Does a sum of classical squares stay positive?

(a) On the line, with [x, p] = i, let H be the Weyl-ordered operator with the symbol h = (x²/2 + p² − 3)² + (1/2)(p² − 1)². Prove or refute the claim H ≥ 0, and enclose E₀, the infimum of ⟨H⟩.
(b) As in (a), with h = (2x² + p² − 3)² + (1/2)(p² − 1)².

Bounds are rounded outwards (lower ones down, upper ones up). Gaps and percentages come from the rounded numbers as printed.

(a) Expanded, h = x⁴/4 + x²p² + 3p⁴/2 − 3x² − 7p² + 19/2. Weyl ordering turns x²p² into px²p − 1/2. So H = (3/2)p⁴ + px²p − 7p² + (1/4)x⁴ − 3x² + 9.

H is real, so take ψ real. Products are reduced by parts: ∫fψψ′ = −½∫f′ψ², ∫fψ′ψ″ = −½∫f′ψ′² and ∫fψψ″ = ∫(½f″ψ² − fψ′²).

The squares
  (3/2)‖ψ″ − (1/3)x²ψ + (7/3)ψ‖² = ⟨(3/2)p⁴ + px²p − 7p² + (1/6)x⁴ − (7/3)x² + 43/6⟩
  (1/12)‖x²ψ − 4ψ‖² = ⟨(1/12)x⁴ − (2/3)x² + 4/3⟩
add up to ⟨H − 1/2⟩, so E₀ ≥ 1/2 = 0.5.

The state e^(−x²/2) has ⟨p⁴⟩ = 3/4, ⟨px²p⟩ = 3/4, ⟨p²⟩ = 1/2, ⟨x⁴⟩ = 3/4 and ⟨x²⟩ = 1/2, so E₀ ≤ 9/8 + 3/4 − 7/2 + 3/16 − 3/2 + 9 = 97/16 < 6.07.

The state (1 − 4x²/3)e^(−x²/3) has ⟨p⁴⟩ = 13/3, ⟨px²p⟩ = 15/4, ⟨p²⟩ = 5/3, ⟨x⁴⟩ = 351/16 and ⟨x²⟩ = 15/4, so E₀ ≤ 13/2 + 15/4 − 35/3 + 351/64 − 45/4 + 9 = 349/192 < 1.82.

So 0.50 ≤ E₀ ≤ 1.82, a gap of 84% of |E₀|. Numerically (uncertified) E₀ ≈ 1.564. On the same scale the lower bound misses it by 68%, and the upper bounds 6.07 and 1.82 by 288% and 16%. The claim holds here. It can fail: the symbol x²p² gives px²p − 1/2, whose infimum is −1/4.

(b) Expanded, h = 4x⁴ + 4x²p² + 3p⁴/2 − 12x² − 7p² + 19/2. So H = (3/2)p⁴ + 4px²p − 7p² + 4x⁴ − 12x² + 15/2.

The squares
  (3/2)‖ψ″ − (4/3)x²ψ + (7/3)ψ‖² = ⟨(3/2)p⁴ + 4px²p − 7p² + (8/3)x⁴ − (28/3)x² + 25/6⟩
  (4/3)‖x²ψ − ψ‖² = ⟨(4/3)x⁴ − (8/3)x² + 4/3⟩
add up to ⟨H − 2⟩, so E₀ ≥ 2.

The state e^(−2x²/3) has ⟨p⁴⟩ = 4/3, ⟨px²p⟩ = 3/4, ⟨p²⟩ = 2/3, ⟨x⁴⟩ = 27/64 and ⟨x²⟩ = 3/8, so E₀ ≤ 2 + 3 − 14/3 + 27/16 − 9/2 + 15/2 = 241/48 < 5.021.

So 2.000 ≤ E₀ ≤ 5.021, a gap of 61% of |E₀|. Numerically (uncertified) E₀ ≈ 4.9908. On the same scale the lower bound misses it by 60%, and the upper by 0.61%. The claim holds here.